Three-index conditions on a few orbitals: doublet GaGe, (7e, 8o)

The bond length is set to 2.30 Å. H is the Coulomb Hamiltonian of 7 electrons in the 8 natural orbitals of a ²B₂ CASSCF/def2-SVP solution, with 28 inner orbitals (14 a₁, 2 a₂, 6 b₁, 6 b₂) kept full. This finite model is defined by its integrals in double precision, and its lower bounds say nothing about the continuum.

Orbitals (C2v labels; main atomic weights):
1 (a₁): σ; Ge 4s 58%, Ga 4s 29%
2 (b₁): π; Ge 4p 59%, Ga 4p 41%
3 (a₁): mixed σ; Ga 4s 48%, Ge 4s 25%
4 (b₂): π; Ge 4p 71%, Ga 4p 28%
5 (a₁): σ; Ge 4p 46%, Ga 4p 37%
6 (b₁): π*; Ga 4p 59%, Ge 4p 40%
7 (b₂): π*; Ga 4p 68%, Ge 4p 29%
8 (a₁): σ*; Ga 4p 36%, Ge 4p 28%, non-valence 15%

The determinant Φ with occupations |22210000⟩ and unpaired spins up lies at −3998.0075 hartree. E is H's lowest doublet eigenvalue, in millihartree (mEh) from there, and −E will be called the correlation energy. On which orbitals must T1 and T2′ be imposed to mend the DQG lower bound?

Energy bounds are rounded outwards (lower ones down, upper ones up). The gaps and percentages that follow come from the printed numbers.

⟨H⟩ is linear in the one- and two-electron density matrices (the moments), so its minimum under conditions that every state obeys is a lower bound, here certified in interval arithmetic. The minimizing moments are called the optimum. With annihilators a, occupations n = a†a and their total N, ⟨B†B⟩ ≥ 0 for any linear combination B of monomials aa (D), a†a† (Q) or a†a (G). For aaa (T1) or a†aa (T2), the three-electron terms cancel in ⟨B†B + BB†⟩ ≥ 0. T2′ is ⟨B†B + CC†⟩ ≥ 0, where C is of type a†aa and B adds single annihilators to it. With S_z = S = 1/2, the sum rules are ⟨X(N↑ − 4)⟩ = ⟨X(N↓ − 3)⟩ = ⟨XS₊⟩ = 0 for X = 1 or a†a.

Full CI (588 ²B₂ functions) gives a state Ψ with the leading weights |22210000⟩ 0.849, |22012000⟩ 0.027, |21111100⟩ 0.027, |20210200⟩ 0.024, |21200110⟩ 0.011, |22101010⟩ 0.010 and occupations 1.977, 1.877, 1.860, 0.977, 0.133, 0.116, 0.044, 0.015. Another doublet lies only about 3.9 mEh higher, so an optimum may resemble a mixture of states more than Ψ. Ψ proves E ≤ −87.87 and is numerically exact, so a lower bound's gap to that is its own slack. DQG gives E ≥ −119.6 in 1.1 s, a gap of 31.73 mEh, or 36% of the correlation energy.

Restricted to k orbitals, T1 and T2′ are matrices with one row for each operator, or C(2k,3) + 2k C(2k,2) + 2k rows. The DQG optimum, with (uncertified) occupations 1.943, 1.445, 1.832, 1.168, 0.383, 0.114, 0.082, 0.033, violates them by over 10⁻⁵ on 7 of the 28 pairs, 42 of the 56 triples and 70 of the 70 quadruples of orbitals. An eigenvalue is the least value of a condition's mean square over B with coefficients of norm 1. Each line below adds the conditions on one of the most violated sets to DQG, or on all sets of a size at once, as separate matrices.
orbitals | rows | lowest eigenvalue | E ≥ | DQG gap closed
{3,5} | 32 | −0.0087 | −119.6 | 0%
{1,3} | 32 | −0.0043 | −119.6 | 0%
{2,6,7} | 116 | −0.021 | −119.1 | 1.6%
{3,5,6} | 116 | −0.020 | −119.4 | 0.6%
{3,5,7} | 116 | −0.019 | −119.3 | 0.9%
{2,4,6,7} | 288 | −0.030 | −117.0 | 8.2%
{2,3,5,6} | 288 | −0.027 | −118.4 | 3.8%
{3,5,6,7} | 288 | −0.026 | −119.1 | 1.6%
{1,3,5,6} | 288 | −0.024 | −118.9 | 2.2%
all pairs | 896 | – | −119.5 | 0.3%
all triples | 6496 | – | −117.9 | 5.4%

Now grow the best of those quadruples, 2, 4 [π] and 6, 7 [π*], by adding each time the orbital that exposes the lowest eigenvalue. The DQG optimum violates T1 on the set. For B = a₆↑a₄↑a₂↑ (braces are anticommutators), {B†, B} = n₂↑n₄↑n₆↑ + (1−n₂↑)(1−n₄↑)(1−n₆↑) = 1 − n₂↑ − n₄↑ − n₆↑ + n₂↑n₄↑ + n₂↑n₆↑ + n₄↑n₆↑ has the mean 0.008 in Ψ, but −0.016 in that optimum.
The DQG optimum violates T2′ on the set. For B = a†₇↑a₆↑a₂↑, {B†, B} = n₂↑n₆↑(1−n₇↑) + (1−n₂↑)(1−n₆↑)n₇↑ = n₇↑ + n₂↑n₆↑ − n₂↑n₇↑ − n₆↑n₇↑ has the mean 0.012 in Ψ, but −0.015 in that optimum. With 288 rows on {2,4,6,7} (1.4 s), E ≥ −117.0: 8.2% of the DQG gap is closed.

Adding orbital 1, 3, 5 or 8 would expose an eigenvalue of −0.0095, −0.0059, −0.012 or −0.0080, so 5 [σ] is next. The previous optimum violates T1 on the enlarged set. For B = a₇↑a₅↑a₄↑, {B†, B} = n₄↑n₅↑n₇↑ + (1−n₄↑)(1−n₅↑)(1−n₇↑) = 1 − n₄↑ − n₅↑ − n₇↑ + n₄↑n₅↑ + n₄↑n₇↑ + n₅↑n₇↑ has the mean 0.0059 in Ψ, but −0.0011 in that optimum.
The previous optimum violates T2′ on the enlarged set. Take B₁ = a†₆↓a₅↑a₂↑ and B₂ = a†₅↓a₆↑a₂↑.
rounded mean of | Ψ | optimum
{B₁†, B₁} = n₂↑n₅↑(1−n₆↓) + (1−n₂↑)(1−n₅↑)n₆↓ = n₆↓ + n₂↑n₅↑ − n₂↑n₆↓ − n₅↑n₆↓ | 0.064 | 0.133
{B₂†, B₂} = n₂↑(1−n₅↓)n₆↑ + (1−n₂↑)n₅↓(1−n₆↑) | 0.016 | −0.002
{B₁†, B₂} = −[n₂↑ + (1−n₂↑)]a†₅↑a†₅↓a₆↓a₆↑ = −a†₅↑a†₅↓a₆↓a₆↑ | −0.025 | −0.026
The last column's −0.002 for B₂ is already impossible, and the cross term makes it worse. For B = B₁ + 3B₂, ⟨B†B + BB†⟩ = 0.133 − 9×0.002 − 6×0.026 = −0.041, against 0.058 in Ψ. With 580 rows on {2,4,5,6,7} (1.5 s), E ≥ −116.7: 9.1% of the DQG gap is closed.

Adding orbital 1, 3 or 8 would expose an eigenvalue of −0.0094, −0.033 or −0.0098, so 3 [mixed σ] is next. The previous optimum violates T1 on the enlarged set. Take B₁ = a₆↓a₆↑a₃↓ and B₂ = a₅↓a₅↑a₃↓.
rounded mean of | Ψ | optimum
{B₁†, B₁} = n₃↓n₆↑n₆↓ + (1−n₃↓)(1−n₆↑)(1−n₆↓) = 1 − n₃↓ − n₆↑ − n₆↓ + n₃↓n₆↑ + n₃↓n₆↓ + n₆↑n₆↓ | 0.074 | 0.051
{B₂†, B₂} = n₃↓n₅↑n₅↓ + (1−n₃↓)(1−n₅↑)(1−n₅↓) | 0.022 | −0.001
{B₁†, B₂} = [n₃↓ + (1−n₃↓)]a†₆↑a†₆↓a₅↓a₅↑ = a†₆↑a†₆↓a₅↓a₅↑ | 0.025 | 0.023
The last column's −0.001 for B₂ is already impossible, and the cross term makes it worse. For B = B₁ − 2B₂, ⟨B†B + BB†⟩ = 0.051 − 4×0.001 − 4×0.023 = −0.045, against 0.062 in Ψ.
The previous optimum violates T2′ on the enlarged set. Take B₁ = a†₃↑a₆↓a₃↓ and B₂ = a†₂↑a₅↓a₃↓.
rounded mean of | Ψ | optimum
{B₁†, B₁} = (1−n₃↑)n₃↓n₆↓ + n₃↑(1−n₃↓)(1−n₆↓) = n₃↑ − n₃↑n₃↓ − n₃↑n₆↓ + n₃↓n₆↓ | 0.034 | 0.020
{B₂†, B₂} = (1−n₂↑)n₃↓n₅↓ + n₂↑(1−n₃↓)(1−n₅↓) | 0.024 | 0.004
{B₁†, B₂} = −[n₃↓ + (1−n₃↓)]a†₂↑a†₆↓a₅↓a₃↑ = −a†₂↑a†₆↓a₅↓a₃↑ | −0.014 | −0.020
In the last column the cross term's size exceeds the Cauchy–Schwarz limit √(0.020×0.004) = 0.009. For B = B₁ + B₂, ⟨B†B + BB†⟩ = 0.020 + 0.004 − 2×0.020 = −0.016, against 0.030 in Ψ. With 1,024 rows on {2,3,4,5,6,7} (2.4 s), E ≥ −113.0: 21% of the DQG gap is closed.

Adding orbital 1 or 8 would expose an eigenvalue of −0.027 or −0.020, so 1 [σ] is next. With 1,652 rows on {1,2,3,4,5,6,7} (4.8 s), E ≥ −105.07: 46% of the DQG gap is closed.

Orbital 8 [σ*] comes last. With 2,496 rows on {1,2,3,4,5,6,7,8} (16 s), E ≥ −90.21: 93% of the DQG gap is closed, and 2.34 mEh (2.7% of the correlation energy) is left.